Sharing out the kinetic energy in H₄³⁺ as a trigonal pyramid

Nuclei 1–3 (charge 1) are at height z = 0, 1.2 from the z axis, at azimuths 0°, 120° and 240°; nucleus 4 (charge 1) is at (0,0,1.2). They are held fixed. An electron in ℝ³, at distances r₁, …, r₄ from them, has H = −½Δ − 1/r₁ − 1/r₂ − 1/r₃ − 1/r₄ in atomic units. How well do fragments of fewer than 4 nuclei bound its ground energy E from below?

Bounds are rounded outwards (lower ones down, upper ones up). Gaps, and the percentages of them closed, come from the printed bounds.

The point group C₃v makes the sites within {1–3} equivalent. The distances are
site | to 1 | to 2 | to 3 | to 4
1 | 0 | 2.08 | 2.08 | 1.70
4 | 1.70 | 1.70 | 1.70 | 0

If H is an average of Hamiltonians with charges on fewer sites, E is at least the average of their ground energies, since H's ground state is a trial state for each of these fragments. If each fragment's weight is shared among its images under C₃v, it's enough to match the total charges 3 on {1–3} and 1 on {4}. Single atoms do best with charge 4 each and the weights 3/4 and 1/4, which gives E ≥ −8. For more sites, a search with linear programs picks weights, and charges in steps of 0.25. Pairs are certified in spheroidal coordinates, larger fragments by Birman–Schwinger.

With nearest-neighbour pairs:
−½Δ − 3/r₁ − 1/r₄ (sites 1.70 apart) ≥ −5.094, weight 1
Its images average to H, so E ≥ −5.094.

With all pairs:
−½Δ − 2/r₁ − 2/r₂ (sites 2.08 apart) ≥ −3.131, weight 1/2
−½Δ − 2/r₁ − 2/r₄ (sites 1.70 apart) ≥ −3.436, weight 1/2
The charges add up: (1/2)(4) + (1/2)(2) = 3 on {1–3}; (1/2)(2) = 1 on {4}. So E ≥ −(1/2)(3.131) − (1/2)(3.436) ≥ −3.284.

With triples:
−½Δ − 1.5/r₁ − 1.5/r₂ − 1.5/r₃ (sites 2.08, 2.08, 2.08 apart) ≥ −2.907, weight 2/9
−½Δ − 1.25/r₁ − 1.25/r₂ − 1.25/r₄ (sites 2.08, 1.70, 1.70 apart) ≥ −2.487, weight 2/3
−½Δ − 1.5/r₁ − 1.5/r₂ − 1.5/r₄ ≥ −3.188, weight 1/9
The charges add up: (2/9)(4.5) + (2/3)(2.5) + (1/9)(3) = 3 on {1–3}; (2/3)(1.25) + (1/9)(1.5) = 1 on {4}. So E ≥ −(2/9)(2.907) − (2/3)(2.487) − (1/9)(3.188) ≥ −2.659.

All 4 nuclei together, with 16 Sturmian shells each, give −2.4560 ≤ E ≤ −2.4548 in 2.9 s. Gaps are measured from −2.4548.
fragments | site sets tried | lower | gap/(−E) | previous gap closed | added time
atoms | 2 | −8 | 226% | – | –
nearest-neighbour pairs | 1 | −5.094 | 108% | 52% | 0.4 s
all pairs | 2 | −3.284 | 34% | 69% | 0.2 s
triples | 2 | −2.659 | 8.3% | 75% | 13 s

By weight, the chosen pairs are 1.89 apart, against 1.89 over all 6 pairs. Searching again without one pair and its equivalents takes −3.284 to −5.094 for {1,2} and −3.928 for {1,4}. The pair bound lets each fragment choose its own state, with these uncertified moments:
state | ⟨−½Δ⟩ | ⟨1/r⟩ at 1–3 | ⟨1/r⟩ at 4
{1,2}, charges 2, 2 | 1.75 | 1.22 | –
{1,4}, charges 2, 2 | 1.81 | 1.31 | 1.31
all 4 | 0.76 | 0.751 | 0.964
On average they pay 1.78 of kinetic energy for 5.06 of attraction, where the real state pays 0.76 for 3.2.

The nuclei repel by at least 3.211, so the −3.284 from all pairs, unlike the atoms' bound, puts this geometry above −0.5, the energy of hydrogen and 3 distant bare nuclei.